Two-sided bounds on the three lowest triplet M = 0⁺ levels of charges −1, −1, +4 with masses 1, 1, ∞ in a plane

Particles 1, 2 and 3 have charges −1, −1, +4 and masses 1, 1, ∞, and move in a continuous plane, with 1/r potentials. The first two are identical, with spin ½. With ħ = 1,
H = p₁²/2 + p₂²/2 − 4/r₁ − 4/r₂ + 1/r₁₂,
where r₁ and r₂ are measured from particle 3.
The triplet M = 0⁺ sector has angular momentum 0, even parity under reflection and antisymmetry in the positions of 1 and 2. Its continuum starts at E∞ = −32, the 1s energy of the pair (1, 3). Enclose its lowest levels E₁ ≤ E₂ ≤ E₃, relative to the binding energies Bₖ = E∞ − Eₖ.

Bounds and the final ranges are rounded outwards (lower ends down, upper ends up). Gaps, shortfalls and percentages in the text come from the printed numbers, unless stated otherwise.

Dropping the repulsion. Removing the positive term 1/r₁₂ lowers every level and leaves the hydrogenic energies −8/(n₁ − ½)² − 8/(n₂ − ½)², of which those with both particles above 1s lie in the continuum. So E₁ ≥ −35.556 (1s2s), E₂ ≥ −33.280 (1s3s), E₃ ≥ −32.654 (1s4s) and E₄ ≥ −32.396 (1s5s). These products are antisymmetrized. The radial functions begin 1s ∝ exp(−8r), 2s ∝ (1 − (16/3)r) exp(−(8/3)r), 3s ∝ (1 − 6.4r + 5.12r²) exp(−1.6r), 4s ∝ (1 − (48/7)r + 7.84r² − 1.99r³) exp(−(8/7)r) and 5s ∝ (1 − (64/9)r + 9.48r² − 3.75r³ + 0.416r⁴) exp(−(8/9)r).

Bazley's projection. Part of the repulsion can be put back: summed over the lowest j of these states, Cauchy–Schwarz gives 1/r₁₂ ≥ Σ |m⟩(D⁻¹)ₘₙ⟨n| with Dₘₙ = ⟨m|r₁₂|n⟩. For 1s2s, 1s3s, 1s4s and 1s5s,
D ≈ [0.887, −0.277, −0.119, −0.0723; −0.277, 2.38, −0.684, −0.286; −0.119, −0.684, 4.63, −1.25; −0.0723, −0.286, −1.25, 7.63],
D⁻¹ ≈ [1.19, 0.159, 0.0614, 0.0273; 0.159, 0.466, 0.0817, 0.0324; 0.0614, 0.0817, 0.241, 0.0432; 0.0273, 0.0324, 0.0432, 0.140],
whose diagonal keeps 85%, 83%, 81% and 76% of their mean repulsions 1.40, 0.559, 0.297 and 0.184. Adding such a matrix, unrounded, to the j energies and diagonalizing gives the bounds below, for some of the j tried. States left out keep their energies, and are named in brackets where they set a bound.
j | up to | E₁ ≥ | E₂ ≥ | E₃ ≥ | E₄ ≥
1 | 1s2s | −34.428 | −33.280 (1s3s) | −32.654 (1s4s) | −32.396 (1s5s)
2 | 1s3s | −34.398 | −32.832 | −32.654 (1s4s) | −32.396 (1s5s)
3 | 1s4s | −34.389 | −32.822 | −32.410 | −32.396 (1s5s)
4 | 1s5s | −34.386 | −32.818 | −32.408 | −32.265 (1s6s)
5 | 1s6s | −34.384 | −32.816 | −32.407 | −32.242
9 | 1s10s | −34.381 | −32.814 | −32.405 | −32.241

Temple and Lehmann. Take the bound on E₄ as ρ = −32.241. No level lies between E₃ and ρ, so (H − E₃)(H + 32.241) ≥ 0. Any ψ with ⟨H⟩ < −32.241 and variance σ² then gives E₃ ≥ ⟨H⟩ − σ²/(−32.241 − ⟨H⟩). Temple's bound uses the third Rayleigh–Ritz function, and Lehmann's the function that maximizes the right-hand side, among
ψ = P(Ω) exp(−8r₁ − 1.4r₂) + P(Ω − 2) exp(−9.2r₁ − 9.2r₂) − (1 ↔ 2),
where each P(n) is a polynomial of degree n in r₁, r₂, r₁₂ (absent for n < 0). In a plane 1/r isn't square-integrable, so ‖Hψ‖ is finite only if the poles cancel. P is therefore restricted so that each term has the logarithmic slopes −8 in r₁, −8 in r₂ and 1 in r₁₂ at every contact where it doesn't vanish. The last is only a convenience, skipped for equal exponents, since the exchange term puts a node at r₁₂ = 0. The first that qualifies is, to three digits,
(1 − 6.6r₂ + r₁₂ − 6.6r₂r₁₂) exp(−8r₁ − 1.4r₂) − (1 ↔ 2).
For φ = exp(−8r₁ − 1.4r₂), with θᵢ the angle at particle i,
Hφ/φ ≈ −32.98 − 3.3/r₂ + 1/r₁₂,
[H, r₁₂]φ/φ ≈ −1/r₁₂ + 8 cos θ₁ + 1.4 cos θ₂,
so a factor 1 + r₁₂ cancels φ's pole at r₁₂ = 0. In ψ the exchange term adds a node there, which changes that factor to 1 + (1/3)r₁₂. The table gives the Ritz upper bound, that function's variance, the two lower bounds, and the gap from Lehmann to Ritz.
Ω | terms | Ritz | σ² | Temple | Lehmann | gap/B₃ | seconds
3 | 9 | −31.99 | 3.58 | – | – | – | 0.1
4 | 21 | −32.322 | 0.326 | −36.4 | −32.79 | 1.2 | 0.3
5 | 42 | −32.375 | 0.117 | −33.25 | −32.423 | 0.12 | 0.4
6 | 72 | −32.3847 | 0.0215 | −32.54 | −32.3889 | 0.011 | 0.8
7 | 113 | −32.38636 | 0.00376 | −32.413 | −32.38686 | 0.0013 | 1
8 | 166 | −32.386587 | 4.96e-4 | −32.3900 | −32.386644 | 1.5e-4 | 2
9 | 233 | −32.3866115 | 5.57e-5 | −32.38700 | −32.3866183 | 1.8e-5 | 5
Up to Ω = 3 the Ritz value exceeds −32.241, so no lower bound is given. Interval arithmetic certifies −32.3866183 ≤ E₃ ≤ −32.3866115, and the upper bound gives the scale B₃ ≈ 0.3866.

Where the slack in E₃ is. By quadrature, each range of the larger distance holds these shares of the Ritz function's probability and variance:
max(r₁, r₂) | probability at Ω = 7 | σ² at Ω = 4 | σ² at Ω = 7
below 0.03 | < 0.1% | < 0.1% | 0.4%
0.03 to 0.4 | 0.3% | 24.2% | 55.8%
0.4 to 6 | 50.2% | 73.7% | 39.9%
6 to 10 | 48.1% | 2.1% | 2.8%
above 10 | 1.4% | < 0.1% | 1.1%

Level 2. The lower bound on E₃, rounded down, now serves as ρ = −32.387, with
ψ = P(Ω) exp(−8r₁ − 2r₂) + P(Ω − 2) exp(−9.2r₁ − 9.2r₂) − (1 ↔ 2). Its first term has Hφ/φ ≈ −34 − 3/r₂ + 1/r₁₂.
Ω | terms | Ritz | σ² | Temple | Lehmann | gap/B₂ | seconds
2 | 2 | −27.45 | 325 | – | – | – | 0.08
3 | 9 | −32.70 | 0.480 | −34.3 | −33.41 | 0.92 | 0.1
4 | 21 | −32.763 | 0.165 | −33.21 | −32.806 | 0.056 | 0.2
5 | 42 | −32.7725 | 0.0253 | −32.839 | −32.7748 | 0.0030 | 0.4
6 | 72 | −32.77360 | 0.00292 | −32.7812 | −32.77383 | 3.0e-4 | 0.7
7 | 113 | −32.773711 | 2.51e-4 | −32.77437 | −32.773726 | 1.9e-5 | 1
8 | 166 | −32.7737195 | 2.01e-5 | −32.773772 | −32.7737210 | 1.9e-6 | 3
9 | 233 | −32.77372008 | 1.52e-6 | −32.7737241 | −32.77372029 | 2.7e-7 | 5
Up to Ω = 2 the Ritz value exceeds −32.387, so no lower bound is given. So −32.77372029 ≤ E₂ ≤ −32.77372008, and the upper bound gives the scale B₂ ≈ 0.7737.

What mattered for E₂. With the space at Ω = 7 restricted in one way at a time, the unrounded bounds lie this far from the unrounded Ritz value at Ω = 9, in units of B₂:
restriction | terms | Ritz above | Lehmann below
full space | 113 | 1.1e-5 | 7.1e-6
without exp(−9.2r₁ − 9.2r₂) | 97 | 1.7e-5 | 1.2e-4
Lifting the cusp conditions, at the price of an infinite variance, takes the Ritz excess from 0.0015 to 6.9e-4 at Ω = 5 (63 terms), from 1.4e-4 to 5.6e-5 at Ω = 6 (97 terms) and from 1.1e-5 to 3.8e-6 at Ω = 7 (142 terms).

Level 1. The lower bound on E₂, rounded down, now serves as ρ = −32.78, with
ψ = P(Ω) exp(−8r₁ − 3.4r₂) + P(Ω − 2) exp(−9.2r₁ − 9.2r₂) − (1 ↔ 2). Its first term has Hφ/φ ≈ −37.78 − 2.3/r₂ + 1/r₁₂.
Ω | terms | Ritz | σ² | Temple | Lehmann | gap/B₁ | seconds
2 | 2 | −34.0 | 3.70 | −37.1 | −36.0 | 0.89 | 0.04
3 | 9 | −34.2515 | 0.3951 | −34.53 | −34.295 | 0.019 | 0.07
4 | 21 | −34.25848 | 0.0181 | −34.271 | −34.25942 | 4.2e-4 | 0.1
5 | 42 | −34.258847 | 0.00156 | −34.2600 | −34.258913 | 2.9e-5 | 0.3
6 | 72 | −34.258869 | 8.43e-5 | −34.258927 | −34.258880 | 4.9e-6 | 0.7
7 | 113 | −34.25886998 | 4.50e-6 | −34.2588731 | −34.25887094 | 4.2e-7 | 1
8 | 166 | −34.258870018 | 7.19e-7 | −34.25887051 | −34.25887030 | 1.2e-7 | 3
At Ω = 3, by the unrounded values, Lehmann gives up about 0.029 in ⟨H⟩ to cut σ² from 0.3951 to 0.104. So −34.25887030 ≤ E₁ ≤ −34.258870018, and the upper bound gives the scale B₁ ≈ 2.259.

Lehmann's bound on E₁ at Ω = 7, with other proved values of ρ, each rounded down, and its shortfall from the upper bound −34.258870018:
level that ρ bounds, and how | ρ | E₁ ≥ | shortfall/B₁
E₂, no repulsion | −33.28 | −34.25887156 | 6.8e-7
E₂, Bazley, j = 9 | −32.82 | −34.25887100 | 4.3e-7
E₂, as above | −32.78 | −34.25887094 | 4.1e-7
Lehmann's method can also skip a level. Bazley gives E₃ ≥ −32.41, and if (H − E)(H + 32.41) is negative on a two-dimensional space, then two levels lie in between, so E₁ > E. At Ω = 7 that gives E₁ ≥ −34.25887078, and cuts the shortfall from 4.1e-7 to 3.4e-7 B₁.

Bazley's slack. At j = 9, with an eigenvector of about 0.994 1s2s − 0.10 1s3s − 0.030 1s4s − 0.014 1s5s + …, the bound E₁ ≥ −34.381 falls short of the best upper bound by 0.054 B₁. By the unrounded bounds, adding the single state 2p3p recovers 0.28% of the shortfall. Adding 2s3s recovers under 0.001%.

What follows. Far out, the outer particle feels −3/r, so B = 4.5/ν² defines an effective quantum number ν. The last 3 columns show how far each lower bound falls short of the best upper one, divided by that level's scale.
k | Bₖ | ν | no repulsion | Bazley | Lehmann
1 | 2.258870018 to 2.258870300 | 1.411 to 1.412 | 0.57 | 0.054 | 1.2e-7
2 | 0.77372008 to 0.77372029 | 2.411 to 2.412 | 0.65 | 0.052 | 2.7e-7
3 | 0.3866115 to 0.3866183 | 3.411 to 3.412 | 0.69 | 0.048 | 1.8e-5